What the relaxed density matrices get wrong

Example 1: SiN⁻ at 1.58 Å (singlet), in cc-pVTZ

SiN⁻, with its nuclei 1.58 Å apart along z. We keep 10 electrons in 58 localized RHF/cc-pVTZ orbitals, and freeze 12 core electrons. Filled in Hartree–Fock: 1 = s(Si), 2 = σ(Si–N), 3 = πx(Si–N), 4 = πy(Si–N), 5 = sp(N). Empty: 6 = σ*(Si–N), 7 = πx*(Si–N), 8 = πy*(Si–N). Outer (empty, and beyond the valence shells): 9–33 = s, s′, px, py, pz, px′, py′, pz′, dxy, dyz, dz², dxz, dx²−y², dxy′, dyz′, dz²′, dxz′, dx²−y²′, f−3, f−2, f−1, f+0, f+1, f+2, f+3 on Si; 34–58 = s, s′, px, py, pz, px′, py′, pz′, dxy, dyz, dz², dxz, dx²−y², dxy′, dyz′, dz²′, dxz′, dx²−y²′, f−3, f−2, f−1, f+0, f+1, f+2, f+3 on N.

H is the Hamiltonian in these orbitals, defined by its integrals rounded to doubles, and E₀ is its lowest singlet energy, in this finite basis and not the continuum. Energies are in millihartree, measured from the Hartree–Fock energy, rounded to −343.34138 hartree. Hartree–Fock means the solution that our iterations reach, which need not be the lowest. Bounds are proved, rounding errors included, and other numbers are only computed. The bounds are rounded outwards, and the windows between them come from the printed numbers. A solve can stop short of its optimum, usually by under 0.1 millihartree, so two solves of the same program can differ slightly.

A lower bound L comes from a semidefinite program that writes H − L as a sum of squares, plus terms that vanish at this electron number and spin. The P, Q and G conditions supply the squares O†O in which O is a sum of terms a_p a_q (P), of terms a†_p a†_q (Q), or of terms a†_p a_q and a constant (G). The T2′ condition supplies (C + u)†(C + u) + (C + v)(C + v)†, whose three-body parts cancel. Here C is a sum of cubic terms a†_p a_q a_r, and u and v are sums of single annihilators. The T1 condition supplies C†C + CC† with C a sum of terms a_p a_q a_r. For a singlet, T1 and T2′ each split by the spin of C, into a doublet and a quartet part. The quartet part of T2′ has no u or v, so it is plain T2. The dual program minimizes the energy over one- and two-electron density matrices that give the vanishing terms a zero mean and no allowed square a negative one. No real state need have these relaxed density matrices. A square's mean is a quadratic form in its coefficients, so each condition says that this form's matrix has no negative eigenvalue. To write it, we normal-order the terms with respect to Hartree–Fock, and count distinct products of spin-orbital operators as orthonormal.

An upper bound comes from a trial state, for which we try two or more choices of orbitals and starting point, suggested by a rough solve with the whole T2′ doublet, and keep the most promising. Apart from the bound, we compute the state's second-order perturbation correction, from a random sample of its terms if there are too many to sum. After the rough solve, each solve starts near the trial state's density matrices or from an earlier solution, so a relaxed value that hardly affects the lower bound can stay too close to the trial state's.

A selected-CI trial state of about 1.9 million determinants in natural orbitals gives E₀ ≤ −352.6, and second-order perturbation theory would lower its energy by 6.4. In the tables of lower bounds, each row adds its own conditions to P, Q and G. T2′ there means its doublet part. Some rows restrict the index triples pqr of C, but not u and v. Occupied means filled in Hartree–Fock, and outer orbitals are the empty ones beyond the valence shells. Before the bound comes the lowest eigenvalue of the added matrix at the relaxed density matrices of P, Q and G, in thousandths. A negative eigenvalue is a violation, and any above −0.05 is shown as 0.
conditions | T2′ triples | lowest eigenvalue | E₀ ≥ | window
(a) P, Q and G alone | 0 | – | −425.9 | 73.3
(b) T1 | – | −22.5 | −421.2 | 68.6
(c) T2 quartet | – | −20.0 | −409.4 | 56.8
(d) T2′ with at least two indices occupied | 4100 | −26.4 | −409.9 | 57.3
(e) T2′ with no outer index | 512 | −21.8 | −423.8 | 71.2
(f) T2′ in full | 195112 | −45.2 | −361.6 | 9.0

To see how each relaxation gets below the truth, we compare its density matrices with the trial state's, which are themselves only approximate. Write H as its Hartree–Fock energy plus the Fock operator and the repulsion, both normal-ordered with respect to Hartree–Fock. The class (pq|rs) holds the repulsion's terms that move one electron from q to p and another from s to r, and their adjoints, where f is a filled spin orbital and e an empty one. These are their means.
part of H | trial state | (a) | (b) | (c) | (d) | (e) | (f)
Fock operator | 391.4 | 528.9 | 527.7 | 519.5 | 534.1 | 527.2 | 429.0
(fe|fe), double excitations | −650.0 | −791.9 | −779.7 | −756.5 | −740.8 | −783.7 | −672.0
(fe|ef), exchange between a hole and a particle | 150.0 | 204.2 | 199.0 | 192.3 | 199.5 | 199.7 | 158.8
(ff|ee), attraction between a hole and a particle | −442.7 | −897.0 | −850.8 | −814.4 | −768.3 | −840.2 | −503.6
(ff|ff), scattering of two holes | 119.5 | 300.4 | 283.8 | 265.5 | 237.4 | 273.9 | 139.0
(ee|ee), scattering of two particles | 138.3 | 326.7 | 302.0 | 283.6 | 265.3 | 301.2 | 159.4
(ff|fe), a hole making a particle–hole pair | −17.7 | −43.5 | −48.7 | −46.5 | −51.4 | −44.4 | −22.9
(ee|fe), a particle making a particle–hole pair | −41.3 | −53.7 | −54.5 | −52.8 | −85.4 | −57.5 | −49.1
total, before rounding | −352.6 | −425.9 | −421.1 | −409.3 | −409.7 | −423.8 | −361.6

The Fock operator charges for moving electrons. These are the changes in occupation from Hartree–Fock, in thousandths, for some of the orbitals.
orbital | trial state | (a) | (b) | (c) | (d) | (e) | (f)
1 s(Si) | −80 | −111 | −106 | −107 | −115 | −106 | −90
2 σ(Si–N) | −42 | −56 | −57 | −56 | −59 | −57 | −46
3 πx(Si–N) | −129 | −177 | −178 | −176 | −178 | −177 | −141
5 sp(N) | −49 | −83 | −85 | −81 | −95 | −83 | −56
6 σ*(Si–N) | 41 | 57 | 57 | 57 | 59 | 55 | 45
7 πx*(Si–N) | 114 | 163 | 163 | 161 | 173 | 160 | 125
9 outer s(Si) | 10 | 14 | 14 | 14 | 15 | 15 | 12
11 outer px(Si) | 5.3 | 8.5 | 8.7 | 8.6 | 8.4 | 8.7 | 6.3
17 outer dxy(Si) | 11 | 16 | 16 | 15 | 15 | 16 | 13
27 outer f−3(Si) | 0.6 | 0.8 | 0.8 | 0.8 | 0.8 | 0.8 | 0.7
34 outer s(N) | 7.0 | 8.4 | 8.5 | 8.4 | 8.6 | 8.6 | 7.5
36 outer px(N) | 7 | 10 | 10 | 10 | 10 | 10 | 8
42 outer dxy(N) | 6.0 | 8.2 | 8.1 | 7.9 | 7.8 | 8.3 | 6.5
52 outer f−3(N) | 0.3 | 0.4 | 0.4 | 0.4 | 0.4 | 0.4 | 0.3

Next we sort the amplitudes ⟨a†_a↑ a†_b↓ a_j↓ a_i↑⟩ of the double excitations by their size in the trial state. The entries are the sums of their squares, in thousandths.
size (leaving out those under 0.0003) | number | trial state | (a) | (b) | (c) | (d) | (e) | (f)
over 0.03 | 19 | 78.5 | 143 | 125 | 121 | 119 | 125 | 83.1
0.01 to 0.03 | 156 | 39.2 | 70.4 | 68.0 | 60.7 | 55.2 | 69.1 | 42.5
0.003 to 0.01 | 917 | 23.9 | 47.3 | 45.6 | 39.2 | 34.7 | 48.3 | 26.2
0.001 to 0.003 | 2741 | 8.69 | 17.6 | 16.5 | 14.0 | 12.8 | 17.4 | 9.72
0.0003 to 0.001 | 4785 | 1.77 | 4.80 | 4.17 | 3.42 | 3.01 | 4.63 | 2.00

Last, in each class, some of the single means that P, Q and G get most wrong. Each is of a†_p↑ a†_r↓ a_s↓ a_q↑, normal-ordered and in thousandths, and comes after its coefficient (pq|rs) in H.

Double excitations:
p,q,r,s | (pq|rs) | trial state | (a) | (b) | (c) | (d) | (e) | (f)
1,7,1,7: s(Si), πx*(Si–N), s(Si), πx*(Si–N) | 49 | −55.1 | −97.1 | −75.4 | −75.3 | −80.8 | −78.8 | −57.7
2,6,2,6: σ(Si–N), σ*(Si–N), σ(Si–N), σ*(Si–N) | 108 | −41.9 | −57.5 | −54.8 | −52.9 | −55.5 | −54.2 | −43.3
3,8,4,7: πx(Si–N), πy*(Si–N), πy(Si–N), πx*(Si–N) | 11 | −34.8 | −63.6 | −58.3 | −56.9 | −54.2 | −59.0 | −37.5
4,8,4,8: πy(Si–N), πy*(Si–N), πy(Si–N), πy*(Si–N) | 118 | −140.2 | −181.6 | −173.5 | −172.7 | −167.8 | −174.5 | −143.8
6,1,6,1: σ*(Si–N), s(Si), σ*(Si–N), s(Si) | 38 | −35.1 | −56.5 | −50.3 | −48.0 | −44.0 | −48.7 | −36.2
7,5,7,5: πx*(Si–N), sp(N), πx*(Si–N), sp(N) | 41 | −29.2 | −52.3 | −43.8 | −45.1 | −45.4 | −46.3 | −31.9

Exchange between a hole and a particle:
p,q,r,s | (pq|rs) | trial state | (a) | (b) | (c) | (d) | (e) | (f)
3,8,8,3: πx(Si–N), πy*(Si–N), πy*(Si–N), πx(Si–N) | 11 | −4.4 | −9.8 | −9.2 | −5.6 | −5.8 | −7.0 | −4.4
7,3,4,8: πx*(Si–N), πx(Si–N), πy(Si–N), πy*(Si–N) | 96 | 21.4 | 25.6 | 24.4 | 22.5 | 23.9 | 22.1 | 21.1
8,1,1,8: πy*(Si–N), s(Si), s(Si), πy*(Si–N) | 49 | 3.4 | −0.7 | 1.1 | 2.7 | 3.0 | 1.6 | 3.6

Attraction between a hole and a particle:
p,q,r,s | (pq|rs) | trial state | (a) | (b) | (c) | (d) | (e) | (f)
1,1,7,7: s(Si), s(Si), πx*(Si–N), πx*(Si–N) | 312 | −7.6 | −31.2 | −22.3 | −19.9 | −19.8 | −20.8 | −9.5
4,3,7,8: πy(Si–N), πx(Si–N), πx*(Si–N), πy*(Si–N) | 14 | −10.3 | −22.0 | −21.7 | −20.9 | −21.7 | −23.3 | −12.9
8,8,4,4: πy*(Si–N), πy*(Si–N), πy(Si–N), πy(Si–N) | 393 | −28.5 | −54.2 | −48.5 | −49.1 | −45.7 | −49.3 | −32.0

Scattering of two holes:
p,q,r,s | (pq|rs) | trial state | (a) | (b) | (c) | (d) | (e) | (f)
1,1,1,1: s(Si), s(Si), s(Si), s(Si) | 421 | 24.1 | 45.2 | 43.1 | 35.3 | 38.1 | 40.6 | 26.7
3,3,1,1: πx(Si–N), πx(Si–N), s(Si), s(Si) | 262 | 6.3 | 30.0 | 21.7 | 19.3 | 20.1 | 21.8 | 8.5
4,4,4,4: πy(Si–N), πy(Si–N), πy(Si–N), πy(Si–N) | 433 | 30.0 | 45.7 | 48.7 | 45.6 | 42.8 | 45.9 | 32.9

Scattering of two particles:
p,q,r,s | (pq|rs) | trial state | (a) | (b) | (c) | (d) | (e) | (f)
6,6,6,6: σ*(Si–N), σ*(Si–N), σ*(Si–N), σ*(Si–N) | 425 | 5.0 | 12.4 | 10.5 | 9.6 | 8.2 | 9.9 | 5.7
6,7,6,7: σ*(Si–N), πx*(Si–N), σ*(Si–N), πx*(Si–N) | 28 | 6.1 | 12.3 | 10.2 | 9.7 | 8.7 | 10.6 | 6.6
7,7,7,7: πx*(Si–N), πx*(Si–N), πx*(Si–N), πx*(Si–N) | 395 | 28.9 | 56.5 | 49.0 | 45.9 | 45.5 | 48.6 | 31.6
7,7,8,8: πx*(Si–N), πx*(Si–N), πy*(Si–N), πy*(Si–N) | 362 | 13.4 | 33.5 | 28.7 | 24.6 | 21.8 | 23.6 | 15.3

A hole making a particle–hole pair:
p,q,r,s | (pq|rs) | trial state | (a) | (b) | (c) | (d) | (e) | (f)
2,7,5,3: σ(Si–N), πx*(Si–N), sp(N), πx(Si–N) | −20 | 0.1 | 3.4 | 1.7 | 2.2 | 2.1 | 1.4 | 0.2
2,4,8,5: σ(Si–N), πy(Si–N), πy*(Si–N), sp(N) | −31 | 0.0 | −3.4 | −2.1 | −2.4 | −4.1 | −2.6 | 0.0
4,8,5,5: πy(Si–N), πy*(Si–N), sp(N), sp(N) | −183 | 0.9 | 6.6 | 4.7 | 4.7 | 6.9 | 5.2 | 1.4

A particle making a particle–hole pair:
p,q,r,s | (pq|rs) | trial state | (a) | (b) | (c) | (d) | (e) | (f)
1,7,6,7: s(Si), πx*(Si–N), σ*(Si–N), πx*(Si–N) | 16 | −1.6 | −4.2 | −3.7 | −3.7 | −3.7 | −4.0 | −1.9
3,7,8,8: πx(Si–N), πx*(Si–N), πy*(Si–N), πy*(Si–N) | −57 | −3.0 | −5.6 | −6.2 | −6.1 | −5.0 | −5.3 | −3.4

With P, Q and G alone, 14 of the 24 errors here that have a nonzero coefficient lower the energy. Over whole classes, that relaxation's errors are 137.5 in the Fock operator, −141.9 in the double excitations, 54.2 in the exchange, −454.3 + 180.9 + 188.4 = −85.0 in the attraction and scattering together, and −25.8 − 12.4 = −38.2 in the last two classes.

Example 2: molecular silicon dioxide, in 6-311G

The definitions and methods carry over from above, with every symbol now referring to this example.

Molecular silicon dioxide (O₂Si, SMILES O=[Si]=O, with its heavy atoms numbered from the left). Its nuclei are fixed at these points, in Å:
O1 0 0 1.491
Si 0 0 0
O3 0 0 −1.491
We keep 16 electrons in 40 localized RHF/6-311G orbitals, and freeze 14 core electrons. Filled in Hartree–Fock: 1 = sp(O1), 2 = σ(O1–Si), 3 = πx(O1–Si), 4 = πy(O1–Si), 5 = σ(Si–O3), 6 = πx(Si–O3), 7 = πy(Si–O3), 8 = sp(O3). Empty: 9 = σ*(O1–Si), 10 = πx*(O1–Si–O3), 11 = πy*(O1–Si–O3), 12 = σ*(Si–O3). Outer (empty, and beyond the valence shells): 13–20 = s, s′, px, py, pz, px′, py′, pz′ on O1; 21–32 = s, s′, s′′, px, py, pz, px′, py′, pz′, px′′, py′′, pz′′ on Si; 33–40 = s, s′, px, py, pz, px′, py′, pz′ on O3.

Energies are in millihartree, measured from the Hartree–Fock energy, rounded to −438.53507 hartree.

A selected-CI trial state of about 2 million determinants in natural orbitals gives E₀ ≤ −361.9, and second-order perturbation theory would lower its energy by 3.0.
conditions | T2′ triples | lowest eigenvalue | E₀ ≥ | window
(a) P, Q and G alone | 0 | – | −442.9 | 81.0
(b) T1 | – | −10.3 | −426.4 | 64.5
(c) T2′ with at most one outer index | 13824 | −37.3 | −384.5 | 22.6
(d) T2′ in full | 64000 | −41.7 | −368.0 | 6.1

part of H | trial state | (a) | (b) | (c) | (d)
Fock operator | 399.1 | 555.1 | 537.7 | 469.2 | 427.8
(fe|fe), double excitations | −696.9 | −858.7 | −825.2 | −745.6 | −712.2
(fe|ef), exchange between a hole and a particle | 197.1 | 259.5 | 247.4 | 219.6 | 203.7
(ff|ee), attraction between a hole and a particle | −419.3 | −930.3 | −851.8 | −540.2 | −455.8
(ff|ff), scattering of two holes | 123.5 | 328.6 | 304.9 | 159.5 | 132.7
(ee|ee), scattering of two particles | 108.2 | 319.5 | 278.1 | 148.9 | 118.4
(ff|fe), a hole making a particle–hole pair | −54.1 | −69.4 | −81.6 | −63.4 | −58.6
(ee|fe), a particle making a particle–hole pair | −19.8 | −46.9 | −36.1 | −33.0 | −23.9
total, before rounding | −361.9 | −442.6 | −426.6 | −384.9 | −367.9
A total can fall slightly below its proved lower bound, as the relaxed density matrices aren't fully converged.

These are the changes in occupation from Hartree–Fock, in thousandths, for some of the orbitals.
orbital | trial state | (a) | (b) | (c) | (d)
1 sp(O1) | −31 | −45 | −44 | −36 | −34
2 σ(O1–Si) | −38 | −48 | −48 | −41 | −40
3 πx(O1–Si) | −53 | −82 | −81 | −67 | −58
5 σ(Si–O3) | −38 | −48 | −48 | −41 | −40
6 πx(Si–O3) | −53 | −82 | −81 | −67 | −58
9 σ*(O1–Si) | 48 | 78 | 79 | 56 | 53
10 πx*(O1–Si–O3) | 78 | 106 | 106 | 92 | 84
12 σ*(Si–O3) | 48 | 78 | 79 | 56 | 53
13 outer s(O1) | 7 | 11 | 10 | 9 | 8
15 outer px(O1) | 10 | 13 | 12 | 12 | 11
21 outer s(Si) | 2.8 | 8.1 | 8.5 | 4.8 | 3.3
24 outer px(Si) | 2.0 | 5.3 | 5.2 | 3.6 | 2.4

Next we sort the amplitudes ⟨a†_a↑ a†_b↓ a_j↓ a_i↑⟩ of the double excitations by their size in the trial state.
size (leaving out those under 0.0003) | number | trial state | (a) | (b) | (c) | (d)
over 0.03 | 18 | 41.5 | 72.5 | 65.7 | 48.9 | 43.4
0.01 to 0.03 | 172 | 45.2 | 78.5 | 67.5 | 52.5 | 47.4
0.003 to 0.01 | 794 | 25.1 | 63.7 | 52.5 | 29.9 | 26.9
0.001 to 0.003 | 1654 | 5.15 | 19.9 | 15.5 | 7.56 | 5.75
0.0003 to 0.001 | 3524 | 1.26 | 7.69 | 5.73 | 1.86 | 1.41

Last, in each class, some of the single means that P, Q and G get most wrong.

Double excitations:
p,q,r,s | (pq|rs) | trial state | (a) | (b) | (c) | (d)
1,10,5,10: sp(O1), πx*(O1–Si–O3), σ(Si–O3), πx*(O1–Si–O3) | −6 | 6.8 | 20.7 | 16.1 | 7.4 | 7.2
3,9,2,10: πx(O1–Si), σ*(O1–Si), σ(O1–Si), πx*(O1–Si–O3) | 19 | −17.4 | −32.7 | −28.6 | −19.8 | −18.2
3,10,3,10: πx(O1–Si), πx*(O1–Si–O3), πx(O1–Si), πx*(O1–Si–O3) | 77 | −61.3 | −82.2 | −79.5 | −68.5 | −63.0
4,11,3,10: πy(O1–Si), πy*(O1–Si–O3), πx(O1–Si), πx*(O1–Si–O3) | 63 | −45.0 | −64.7 | −61.7 | −49.9 | −46.4
10,8,10,2: πx*(O1–Si–O3), sp(O3), πx*(O1–Si–O3), σ(O1–Si) | −6 | 6.8 | 20.7 | 16.1 | 7.4 | 7.2
10,8,10,8: πx*(O1–Si–O3), sp(O3), πx*(O1–Si–O3), sp(O3) | 25 | −12.3 | −26.2 | −19.6 | −16.3 | −12.8
11,1,11,8: πy*(O1–Si–O3), sp(O1), πy*(O1–Si–O3), sp(O3) | 4 | −7.2 | −21.8 | −17.0 | −7.9 | −7.8

Exchange between a hole and a particle:
p,q,r,s | (pq|rs) | trial state | (a) | (b) | (c) | (d)
6,10,10,6: πx(Si–O3), πx*(O1–Si–O3), πx*(O1–Si–O3), πx(Si–O3) | 77 | 10.9 | 14.0 | 13.1 | 12.4 | 11.5
6,10,11,7: πx(Si–O3), πx*(O1–Si–O3), πy*(O1–Si–O3), πy(Si–O3) | 63 | 12.2 | 19.6 | 17.2 | 13.9 | 12.6
10,7,7,10: πx*(O1–Si–O3), πy(Si–O3), πy(Si–O3), πx*(O1–Si–O3) | 7 | −0.9 | −4.3 | −3.5 | −1.1 | −0.7
11,7,8,9: πy*(O1–Si–O3), πy(Si–O3), sp(O3), σ*(O1–Si) | −29 | −6.4 | −10.4 | −9.7 | −7.4 | −6.7

Attraction between a hole and a particle:
p,q,r,s | (pq|rs) | trial state | (a) | (b) | (c) | (d)
4,4,12,12: πy(O1–Si), πy(O1–Si), σ*(Si–O3), σ*(Si–O3) | 243 | −1.8 | −9.8 | −9.1 | −2.6 | −2.1
9,9,4,4: σ*(O1–Si), σ*(O1–Si), πy(O1–Si), πy(O1–Si) | 483 | −4.0 | −10.6 | −11.0 | −5.1 | −4.4
10,10,7,7: πx*(O1–Si–O3), πx*(O1–Si–O3), πy(Si–O3), πy(Si–O3) | 332 | −3.9 | −10.7 | −11.1 | −4.7 | −4.1
11,11,7,7: πy*(O1–Si–O3), πy*(O1–Si–O3), πy(Si–O3), πy(Si–O3) | 351 | −7.1 | −18.3 | −16.9 | −9.3 | −7.9

Scattering of two holes:
p,q,r,s | (pq|rs) | trial state | (a) | (b) | (c) | (d)
3,3,7,7: πx(O1–Si), πx(O1–Si), πy(Si–O3), πy(Si–O3) | 194 | 0.9 | 11.7 | 9.7 | 3.5 | 1.5
4,4,7,7: πy(O1–Si), πy(O1–Si), πy(Si–O3), πy(Si–O3) | 196 | 1.1 | 14.1 | 11.6 | 3.8 | 1.8

Scattering of two particles:
p,q,r,s | (pq|rs) | trial state | (a) | (b) | (c) | (d)
10,10,10,10: πx*(O1–Si–O3), πx*(O1–Si–O3), πx*(O1–Si–O3), πx*(O1–Si–O3) | 367 | 11.1 | 24.7 | 24.8 | 13.5 | 11.8
12,12,11,11: σ*(Si–O3), σ*(Si–O3), πy*(O1–Si–O3), πy*(O1–Si–O3) | 349 | 4.5 | 13.8 | 12.9 | 5.4 | 4.9

A hole making a particle–hole pair:
p,q,r,s | (pq|rs) | trial state | (a) | (b) | (c) | (d)
4,4,4,11: πy(O1–Si), πy(O1–Si), πy(O1–Si), πy*(O1–Si–O3) | 144 | −3.9 | −6.4 | −6.6 | −5.1 | −4.4
4,11,8,8: πy(O1–Si), πy*(O1–Si–O3), sp(O3), sp(O3) | −36 | 0.6 | −2.3 | −0.3 | 0.5 | 0.7
4,4,10,6: πy(O1–Si), πy(O1–Si), πx*(O1–Si–O3), πx(Si–O3) | −36 | 1.3 | −2.2 | −0.6 | 1.4 | 1.3
5,5,10,3: σ(Si–O3), σ(Si–O3), πx*(O1–Si–O3), πx(O1–Si) | −46 | 0.8 | −2.4 | −0.2 | 0.7 | 0.8

A particle making a particle–hole pair:
p,q,r,s | (pq|rs) | trial state | (a) | (b) | (c) | (d)
4,11,10,10: πy(O1–Si), πy*(O1–Si–O3), πx*(O1–Si–O3), πx*(O1–Si–O3) | 4 | 2.2 | 5.9 | 5.5 | 2.6 | 2.6
7,11,9,9: πy(Si–O3), πy*(O1–Si–O3), σ*(O1–Si), σ*(O1–Si) | −32 | 0.9 | 5.6 | 3.5 | 1.3 | 1.1
12,9,11,4: σ*(Si–O3), σ*(O1–Si), πy*(O1–Si–O3), πy(O1–Si) | 0 | −0.7 | −3.7 | −2.7 | −0.9 | −0.9

With P, Q and G alone, 14 of the 25 errors here that have a nonzero coefficient lower the energy. Over whole classes, that relaxation's errors are 156.0 in the Fock operator, −161.8 in the double excitations, 62.4 in the exchange, −511.0 + 205.1 + 211.3 = −94.6 in the attraction and scattering together, and −15.3 − 27.1 = −42.4 in the last two classes.

Example 3: nitrous oxide with its N1–N2 bond stretched to 1.55 Å, in 6-31G*

The definitions and methods carry over from above, with every symbol now referring to this example.

Nitrous oxide (N₂O, SMILES [N-]=[N+]=O, with its heavy atoms numbered from the left), with its N1–N2 bond stretched from 1.11 to 1.55 Å. Its nuclei are fixed at these points, in Å:
N1 0 0 1.475
N2 0 0 −0.075
O 0 0 −1.225
We keep 16 electrons in 39 localized RHF/6-31G* orbitals, and freeze 6 core electrons. Filled in Hartree–Fock: 1 = s(N1), 2 = σ(N1–N2), 3 = πx(N1–N2), 4 = πy(N1–N2), 5 = σ(N2–O), 6 = πx(N2–O), 7 = πy(N2–O), 8 = sp(O). Empty: 9 = σ*(N1–N2), 10 = πx*(N1–N2–O), 11 = πy*(N1–N2–O), 12 = σ*(N2–O). Outer (empty, and beyond the valence shells): 13–21 = s, px, py, pz, dxy, dyz, dz², dxz, dx²−y² on N1; 22–30 = s, px, py, pz, dxy, dyz, dz², dxz, dx²−y² on N2; 31–39 = s, px, py, pz, dxy, dyz, dz², dxz, dx²−y² on O.

Energies are in millihartree, measured from the Hartree–Fock energy, rounded to −183.46096 hartree.

A selected-CI trial state of about 2 million determinants in localized orbitals gives E₀ ≤ −603.5, and second-order perturbation theory would lower its energy by 13.1.
conditions | T2′ triples | lowest eigenvalue | E₀ ≥ | window
(a) P, Q and G alone | 0 | – | −802.1 | 198.6
(b) T2 quartet | – | −18.1 | −755.7 | 152.2
(c) T2′ with at least two indices occupied | 6464 | −34.4 | −747.9 | 144.4
(d) T2′ with at most one outer index | 13392 | −49.4 | −665.8 | 62.3
(e) T2′ in full | 59319 | −52.1 | −629.2 | 25.7

part of H | trial state | (a) | (b) | (c) | (d) | (e)
Fock operator | 642.1 | 976.1 | 954.1 | 988.0 | 821.0 | 753.8
(fe|fe), double excitations | −1070.4 | −1422.1 | −1334.2 | −1255.4 | −1191.5 | −1123.4
(fe|ef), exchange between a hole and a particle | 313.1 | 465.4 | 430.9 | 443.7 | 375.3 | 342.8
(ff|ee), attraction between a hole and a particle | −809.1 | −1912.8 | −1792.9 | −1675.6 | −1169.4 | −1002.7
(ff|ff), scattering of two holes | 226.1 | 656.0 | 596.4 | 533.8 | 344.4 | 284.7
(ee|ee), scattering of two particles | 240.9 | 702.6 | 643.9 | 577.5 | 371.9 | 305.1
(ff|fe), a hole making a particle–hole pair | −62.4 | −110.5 | −99.6 | −131.8 | −88.2 | −81.2
(ee|fe), a particle making a particle–hole pair | −83.9 | −156.6 | −153.7 | −228.1 | −129.2 | −108.0
total, before rounding | −603.6 | −801.9 | −755.2 | −747.9 | −665.7 | −628.7

These are the changes in occupation from Hartree–Fock, in thousandths, for some of the orbitals.
orbital | trial state | (a) | (b) | (c) | (d) | (e)
1 s(N1) | −37 | −51 | −53 | −51 | −45 | −45
2 σ(N1–N2) | −72 | −89 | −92 | −90 | −82 | −83
3 πx(N1–N2) | −167 | −275 | −268 | −313 | −226 | −202
5 σ(N2–O) | −33 | −39 | −41 | −36 | −35 | −37
6 πx(N2–O) | −67 | −104 | −103 | −109 | −86 | −79
8 sp(O) | −25 | −38 | −39 | −34 | −30 | −31
9 σ*(N1–N2) | 80 | 137 | 134 | 140 | 101 | 98
10 πx*(N1–N2–O) | 198 | 289 | 291 | 329 | 245 | 237
12 σ*(N2–O) | 30 | 47 | 46 | 49 | 36 | 34
13 outer s(N1) | 7 | 10 | 10 | 11 | 11 | 8
14 outer px(N1) | 9 | 12 | 12 | 13 | 12 | 10
17 outer dxy(N1) | 4.1 | 7.1 | 6.7 | 6.2 | 5.3 | 4.7
31 outer s(O) | 6.1 | 9.2 | 8.9 | 9.0 | 8.7 | 6.9
32 outer px(O) | 9 | 13 | 13 | 13 | 12 | 10
35 outer dxy(O) | 4.1 | 7.3 | 6.9 | 6.6 | 5.6 | 4.7

Next we sort the amplitudes ⟨a†_a↑ a†_b↓ a_j↓ a_i↑⟩ of the double excitations by their size in the trial state.
size (leaving out those under 0.0003) | number | trial state | (a) | (b) | (c) | (d) | (e)
over 0.03 | 27 | 126 | 215 | 198 | 188 | 149 | 137
0.01 to 0.03 | 168 | 40.7 | 81.4 | 66.5 | 61.0 | 50.6 | 45.2
0.003 to 0.01 | 991 | 28.9 | 77.6 | 61.7 | 49.2 | 40.4 | 34.2
0.001 to 0.003 | 1937 | 6.25 | 26.5 | 19.5 | 13.8 | 10.7 | 8.34
0.0003 to 0.001 | 3333 | 1.26 | 10.5 | 7.04 | 3.42 | 2.44 | 1.91

Last, in each class, some of the single means that P, Q and G get most wrong.

Double excitations:
p,q,r,s | (pq|rs) | trial state | (a) | (b) | (c) | (d) | (e)
1,9,1,9: s(N1), σ*(N1–N2), s(N1), σ*(N1–N2) | 107 | −54.7 | −78.1 | −77.1 | −77.4 | −63.8 | −57.5
3,10,3,10: πx(N1–N2), πx*(N1–N2–O), πx(N1–N2), πx*(N1–N2–O) | 145 | −158.1 | −197.2 | −196.7 | −190.3 | −171.0 | −164.5
3,11,4,10: πx(N1–N2), πy*(N1–N2–O), πy(N1–N2), πx*(N1–N2–O) | 12 | −44.3 | −79.2 | −77.0 | −81.0 | −58.6 | −52.8
6,10,7,11: πx(N2–O), πx*(N1–N2–O), πy(N2–O), πy*(N1–N2–O) | 103 | −53.6 | −76.8 | −67.3 | −64.6 | −58.9 | −54.7
7,11,7,11: πy(N2–O), πy*(N1–N2–O), πy(N2–O), πy*(N1–N2–O) | 125 | −75.0 | −101.6 | −94.7 | −91.4 | −84.5 | −75.7

Exchange between a hole and a particle:
p,q,r,s | (pq|rs) | trial state | (a) | (b) | (c) | (d) | (e)
6,10,11,7: πx(N2–O), πx*(N1–N2–O), πy*(N1–N2–O), πy(N2–O) | 103 | 12.8 | 21.5 | 15.6 | 16.0 | 14.5 | 12.6
6,11,11,6: πx(N2–O), πy*(N1–N2–O), πy*(N1–N2–O), πx(N2–O) | 11 | −1.7 | −7.3 | −3.1 | −1.9 | −2.2 | −1.5

Attraction between a hole and a particle:
p,q,r,s | (pq|rs) | trial state | (a) | (b) | (c) | (d) | (e)
3,4,11,10: πx(N1–N2), πy(N1–N2), πy*(N1–N2–O), πx*(N1–N2–O) | 14 | −17.6 | −44.4 | −42.7 | −50.5 | −30.6 | −26.6
4,4,11,11: πy(N1–N2), πy(N1–N2), πy*(N1–N2–O), πy*(N1–N2–O) | 441 | −42.2 | −80.9 | −81.1 | −83.4 | −56.5 | −52.8

Scattering of two holes:
p,q,r,s | (pq|rs) | trial state | (a) | (b) | (c) | (d) | (e)
4,4,4,4: πy(N1–N2), πy(N1–N2), πy(N1–N2), πy(N1–N2) | 512 | 38.9 | 62.5 | 63.9 | 66.3 | 49.2 | 44.4
4,4,7,7: πy(N1–N2), πy(N1–N2), πy(N2–O), πy(N2–O) | 291 | 4.9 | 21.2 | 18.6 | 16.8 | 10.2 | 7.6

Scattering of two particles:
p,q,r,s | (pq|rs) | trial state | (a) | (b) | (c) | (d) | (e)
10,10,11,11: πx*(N1–N2–O), πx*(N1–N2–O), πy*(N1–N2–O), πy*(N1–N2–O) | 481 | 27.8 | 57.4 | 52.2 | 54.6 | 34.2 | 35.3
11,11,11,11: πy*(N1–N2–O), πy*(N1–N2–O), πy*(N1–N2–O), πy*(N1–N2–O) | 518 | 48.3 | 81.9 | 78.2 | 80.4 | 58.7 | 55.9

A hole making a particle–hole pair:
p,q,r,s | (pq|rs) | trial state | (a) | (b) | (c) | (d) | (e)
3,3,3,10: πx(N1–N2), πx(N1–N2), πx(N1–N2), πx*(N1–N2–O) | 67 | −16.9 | −28.7 | −27.8 | −35.9 | −24.5 | −23.1
3,11,4,3: πx(N1–N2), πy*(N1–N2–O), πy(N1–N2), πx(N1–N2) | 6 | −4.9 | −13.4 | −11.7 | −20.4 | −11.9 | −9.8
3,6,11,7: πx(N1–N2), πx(N2–O), πy*(N1–N2–O), πy(N2–O) | −25 | −1.3 | 6.0 | 2.3 | 4.5 | −0.3 | −1.3
4,10,6,4: πy(N1–N2), πx*(N1–N2–O), πx(N2–O), πy(N1–N2) | −5 | 0.7 | 6.9 | 4.0 | 11.2 | 4.8 | 2.4

A particle making a particle–hole pair:
p,q,r,s | (pq|rs) | trial state | (a) | (b) | (c) | (d) | (e)
3,10,10,10: πx(N1–N2), πx*(N1–N2–O), πx*(N1–N2–O), πx*(N1–N2–O) | −60 | 15.8 | 25.7 | 25.1 | 34.0 | 21.1 | 21.8
4,10,10,11: πy(N1–N2), πx*(N1–N2–O), πx*(N1–N2–O), πy*(N1–N2–O) | −4 | 4.8 | 12.2 | 10.4 | 20.5 | 10.3 | 9.7

With P, Q and G alone, 14 of the 19 errors here that have a nonzero coefficient lower the energy. Over whole classes, that relaxation's errors are 334.0 in the Fock operator, −351.7 in the double excitations, 152.3 in the exchange, −1103.7 + 429.9 + 461.7 = −212.1 in the attraction and scattering together, and −48.1 − 72.7 = −120.8 in the last two classes.